A lower bound from overlapping impurity models for a C₂₄H₁₆ hydrocarbon with three hexagons and two heptagons in the Hubbard model

The molecule is C₂₄H₁₆, with the SMILES C1=CC=C2C(=CC=C3C=CC4=CC=C5C=CC=CC=C5C4=C23)C=C1. Its 24 carbons, numbered in that order, have one π orbital each, and the 28 bonds are 1–2–…–22, 23–24, 1–24, 4–22, 5–23, 8–22, 11–21 and 14–20. The Hamiltonian is H = −t Σ hᵢⱼ + U Σ nᵢ↑nᵢ↓, where hᵢⱼ = Σσ (c†ᵢσ cⱼσ + h.c.) hops along a bond. Here t = 1 and U = 1.5, so energies are in units of t.

We bound E₀, the lowest energy of this finite lattice model with 24 π electrons, by writing H as small impurity models plus free electrons.

Bounds are rounded outwards (lower ones down, upper ones up). Gaps and their percentages come from the printed numbers.

The Hückel levels are −2.546, −2.245, −1.951, −1.707, −1.520, −1.468, −1.359, −1.247, −1, −0.767, −0.683, 0.220, 0.269, 0.445, 0.562, 0.949, 1, 1.325, 1.507, 1.802, 1.820, 1.865, 2.193 and 2.535, so 24 free electrons close a shell below a gap of 0.049. The best determinant found, which breaks spin symmetry with |n↑ − n↓| up to 0.32, gives −23.644 and a matrix-product state of bond dimension 320 gives E₀ ≤ −24.457. The difference, 0.813, serves as the correlation energy.

Let P be the spin-summed density matrix of free electrons at a temperature τ. For τ = 0.3, the best of seven tried for single atoms, the chemical potential is 0.06 and the occupations, each rounded from its full value, are over 1.99 (×3), 1.99 (×3), 1.98, 1.97, 1.94, 1.88, 1.85, 0.74, 0.67, 0.43, 0.32, 0.10, 0.08, 0.03, 0.02, 0.01 (×2) and under 0.01 (×3). In P, atom i is tied to just one other orbital, its bath fᵢ ∝ Σ Pᵢⱼcⱼ over j ≠ i. Since 1.5n↑n↓ = 0.75(n − 1)² + 0.75(n − 1), we take from H, for each atom, the two-orbital piece 0.75(nᵢ − 1)² − vΣσ(c†ᵢσfᵢσ + h.c.) + a(nᵢ − 1) + b(Σσ f†ᵢσfᵢσ − 1), with fᵢ normalized. What remains has no interaction, and the lowest energies of all the parts add up to a lower bound, although the fᵢ overlap. A piece's lowest energy is taken over all electron numbers. Below, fᵢ is row i of 100P, rounded and without its smallest entries, for the first of the equivalent atoms; v, a and b are tuned; and the slack is the piece's mean in the symmetry-averaged trial state less its bound.

atoms | fᵢ ∝ | v | a | b | energy ≥ | slack
1, 17 | 60c₂ + 60c₂₄ − 12c₄ − 12c₅ + 4c₇ + 3c₃ + 3c₆ + 3c₂₁ + 3c₂₃ | 0.36 | −0.29 | −0.29 | −0.4369 | 0.075
2, 18 | 63c₃ + 60c₁ − 16c₂₃ − 11c₂₂ − 10c₅ + 6c₇ + 5c₆ + 3c₄ + 3c₂₀ + 3c₂₄ | 0.35 | −0.2 | −0.22 | −0.4193 | 0.057
3, 19 | 63c₂ + 54c₄ − 15c₂₄ − 10c₂₁ − 10c₂₃ − 6c₆ − 6c₈ + 4c₅ + 4c₁₀ + 3c₁ + 3c₁₉ | 0.36 | −0.29 | −0.29 | −0.4369 | 0.071
4, 20 | 54c₃ + 50c₂₂ + 48c₅ − 19c₇ − 12c₁ − 10c₂₄ − 8c₂₀ − 6c₁₁ + 4c₁₃ + 4c₂₃ + 3c₂ + 3c₁₈ | 0.36 | −0.26 | −0.29 | −0.4371 | 0.067
5, 14 | 55c₆ + 52c₂₃ + 48c₄ − 16c₈ − 12c₁ − 10c₂ + 7c₁₀ − 5c₂₁ + 4c₃ + 3c₂₄ | 0.43 | −0.25 | −0.3 | −0.5638 | 0.060
6, 13 | 68c₇ + 55c₅ − 19c₂₂ − 13c₂₄ − 12c₉ + 7c₁₁ − 6c₃ + 5c₂ − 4c₁₃ + 4c₂₀ + 3c₁ | 0.31 | −0.15 | −0.14 | −0.3497 | 0.062
7, 12 | 68c₆ + 53c₈ − 19c₄ − 12c₁₀ − 11c₂₃ + 6c₂ + 5c₁₂ + 4c₁ | 0.31 | −0.21 | −0.2 | −0.3497 | 0.066
8, 11 | 53c₇ + 53c₉ + 51c₂₂ − 17c₁₁ − 16c₅ + 7c₁₃ − 6c₃ − 6c₂₀ + 6c₂₄ | 0.41 | −0.22 | −0.22 | −0.5267 | 0.057
9, 10 | 69c₁₀ + 53c₈ − 20c₂₁ − 12c₆ − 12c₁₂ + 7c₁₄ + 5c₂₃ + 4c₁₉ − 3c₁₆ | 0.31 | −0.17 | −0.17 | −0.3496 | 0.054
15, 23 | 64c₁₆ + 52c₁₄ − 16c₁₈ − 11c₁₂ − 10c₁₉ + 5c₁₀ − 5c₂₁ + 4c₂₀ + 3c₁₇ | 0.32 | −0.25 | −0.25 | −0.3680 | 0.073
16, 24 | 64c₁₅ + 60c₁₇ − 15c₁₉ − 13c₁₃ − 10c₂₀ + 6c₁₁ + 4c₂₁ − 3c₉ + 3c₁₄ + 3c₁₈ | 0.37 | −0.19 | −0.22 | −0.4548 | 0.053
21, 22 | 51c₁₁ + 50c₂₀ + 50c₂₂ − 20c₉ − 19c₁₃ − 11c₁₈ − 10c₃ − 5c₅ − 5c₁₅ + 4c₁₆ + 3c₁ | 0.35 | −0.19 | −0.16 | −0.4194 | 0.066

The 24 pieces add up to at least −10.2238. H's one-body matrix less theirs has eigenvalues e = −1.2776, −0.8940, −0.6433, −0.4520, −0.3211, −0.2034, −0.0280, 0.1236, 0.1961, 0.2652, 0.2756, 0.2768, 0.2806, 0.3331, 0.4033, 0.6657, 0.7243, 1.0262, 1.2161, 1.5340, 1.5856, 1.6028, 1.9241 and 2.2263, and the remainder is Σ e(n − 1) over those orbitals. With 24 electrons Σ e(n − 1) is at least −16.205, so E₀ ≥ −16.205 − 10.2238 = −26.4288. The 24 pieces' slacks add up to 1.522, which is 77% of the 1.9718 between this and the upper bound.

With P unrounded, τ sets how far the baths reach. A piece can also be a bond with its baths (orthogonalized to it and each other), any one-body terms and tuned shares of U. Each bound is found and verified in about 0.4 s for atoms and 1.6 s for bonds, and gaps are shares of the correlation energy.

τ | neighbours' share of Σ Pᵢⱼ², i ≠ j | E₀ ≥ from 24 atoms | gap | E₀ ≥ from 28 bonds | gap
0.1 | 88% | −26.569 | 260% | −25.664 | 148%
0.2 | 90% | −26.462 | 247% | −25.561 | 136%
0.3 | 92% | −26.421 | 242% | −25.488 | 127%
0.5 | 95% | −26.434 | 243% | −25.461 | 123%
0.7 | 98% | −26.644 | 269% | −25.548 | 134%
1 | 99% | −26.968 | 309% | −25.668 | 149%
2 | 99.9% | −27.345 | 355% | −25.820 | 168%

Without baths, the bounds and gaps are −32.476 (986%) for atoms, −30.476 (740%) for bonds, −28.079 (446%) for triples and −26.376 (236%) for connected sets of four. At best, −25.461 ≤ E₀ ≤ −24.457. At other U, the best of those temperatures give:

U | best determinant | E₀ ≤ | τ | E₀ ≥ from atoms | gap | τ | E₀ ≥ from bonds | gap
1 | −26.580 | −26.946 | 0.2 | −28.136 | 325% | 0.3 | −27.582 | 174%
2 | −20.755 | −22.178 | 0.5 | −24.827 | 186% | 0.5 | −23.512 | 94%
4 | −12.216 | −15.177 | 1 | −19.467 | 145% | 1 | −16.998 | 61%
8 | −6.393 | −8.579 | 2 | −12.621 | 185% | 2 | −10.060 | 68%